Is CdH₂ linear or bent?

Let ρ be the departure of the H–Cd–H angle of CdH₂ from 180°, in radians, and model the bend as motion in a whole plane with radius ρ. In cm⁻¹,

H = −12∇² + V, V = 7815ρ² − 1231ρ⁴ + 257ρ⁶.

V was fitted to CCSD(T)/def2-TZVPP energies along a relaxed scan to ρ = 0.8 (rms error under 0.5 cm⁻¹), and K = 12 comes from the mass-weighted length of that path's inner part; the rounded numbers define H. Its levels E(n, ℓ) have n radial nodes and angular momentum ℓ. Bound γ = 1 − 4[E(0,1) − E(0,0)]/[E(1,0) − E(0,0)], which is −1 for a harmonic linear molecule and +1 for a rigidly bent one. All claims are about this model, not about experiment.

Bounds, including derived ones, are rounded outwards (lower ones down, upper ones up). Slacks come from the printed numbers.

V is lowest at 180°, with harmonic quantum 2√(12·7815) = 612.5. Put t = ρ². The uncertainty relation in sector ℓ is ⟨−∇²⟩⟨t⟩ ≥ (ℓ + 1)², so a line under V(t) gives a bound. V exceeds its tangent at t = b by (−1231 + 514b + 257t)(t − b)², which is nonnegative only for b ≥ 2.39. For ℓ = 0, b = 2.395 gives −0.17 + 2√(12·6340.9853), so E(0,0) ≥ 551. For ℓ = 1, b = 2.395 gives −0.17 + 4√(12·6340.9853), so E(0,1) ≥ 1103. For ℓ = 2, b = 2.395 gives −0.17 + 6√(12·6340.9853), so E(0,2) ≥ 1654.

From above, the radial function ρ^p exp(−kt) has ⟨tʲ⟩ = (p + 1)…(p + j)/(2k)ʲ and kinetic energy 2Kk(1 + ℓ²/p), or 2Kk at ℓ = 0. For ℓ = 0, p = 0 and k = 12.6 give kinetic energy 302.40000 and ⟨V⟩ = 310.11905 − 3.87692 + 0.09636, so E(0,0) ≤ 608.7385. For ℓ = 1, p = 1 and k = 12.5 give kinetic energy 600.0000 and ⟨V⟩ = 625.2000 − 11.8176 + 0.3948, so E(0,1) ≤ 1213.778. For ℓ = 2, p = 2 and k = 12.5 give kinetic energy 900.0000 and ⟨V⟩ = 937.8000 − 23.6352 + 0.9869, so E(0,2) ≤ 1815.152.

Barta's bound, the least local energy Hψ/ψ of a nodeless radial function, can follow the shape of V. The function exp(−5.6813t)(1 + 0.14t)^(−50) has local energy

(608.702 + 172.219t − 5.7569t² + 35.1276t³ + 47.8324t⁴ + 5.0372t⁵)/(1 + 0.14t)²,

which dips to 608.7024 at t = 0 and 608.7060 at t = 0.18. The table gives its minimum, checked by Sturm's theorem, and each bound's slack, which is its distance to the opposite bound in the last row of the final table, relative to the zero-point energy 608.7.

ℓ | Barta's function | bound | slack | slack of the tangent | slack from above
0 | exp(−5.6813t)(1 + 0.14t)^(−50) | 608.702 | 0.0051% | 9.5% | 0.00090%
1 | ρ exp(−8.237t)(1 + 0.232t)^(−19) | 1213.65 | 0.018% | 18% | 0.0033%
2 | ρ² exp(−6.61016t)(1 + 0.162t)^(−37) | 1814.99 | 0.020% | 26% | 0.0071%

E(1,0) has a node, so Barta's bound does not reach it. Write V = −4237.312 + 7831.64ρ² + (413.8 + 257ρ²)(ρ² − 3.2)², and replace the square of R = ρ² − 3.2 by RPR ≤ R², where P projects on N states of the oscillator in front (and likewise for ρR, with ρ times those states), as Bazley and Fox do. That lowers every level and leaves a finite matrix. With Ritz values from above, in N + 2 states:

N | E(0,0) | E(0,1) | E(0,2) | E(1,0) | γ | time
1 | [−2305, 609] | [−1697, 1214] | [−1088, 1816] | [−1172, 1812] | no bound | 10 ms
2 | [−999, 609] | [−395, 1214] | [211, 1816] | [54, 1812] | no bound | 10 ms
3 | [295, 609] | [896, 1214] | [1499, 1816] | [608, 1812] | no bound | 10 ms
4 | [608.73304, 608.73305] | [1213.7581, 1213.7582] | [1815.1087, 1815.1088] | [1578, 1812] | [−1.50, −1.01] | 20 ms
5 | [608.73304, 608.73305] | [1213.7581, 1213.7582] | [1815.1087, 1815.1088] | [1811.4677, 1811.4678] | [−1.01217, −1.01216] | 20 ms

So in this model CdH₂ is close to the linear limit. E(1,0) − E(0,2), which is zero for an oscillator, lies in [−3.6411, −3.6409].

Gaps and ratios use the printed bounds unless stated. Intermediate decimals and uncertified values are each rounded from full precision. The verdict uses the row N = 5.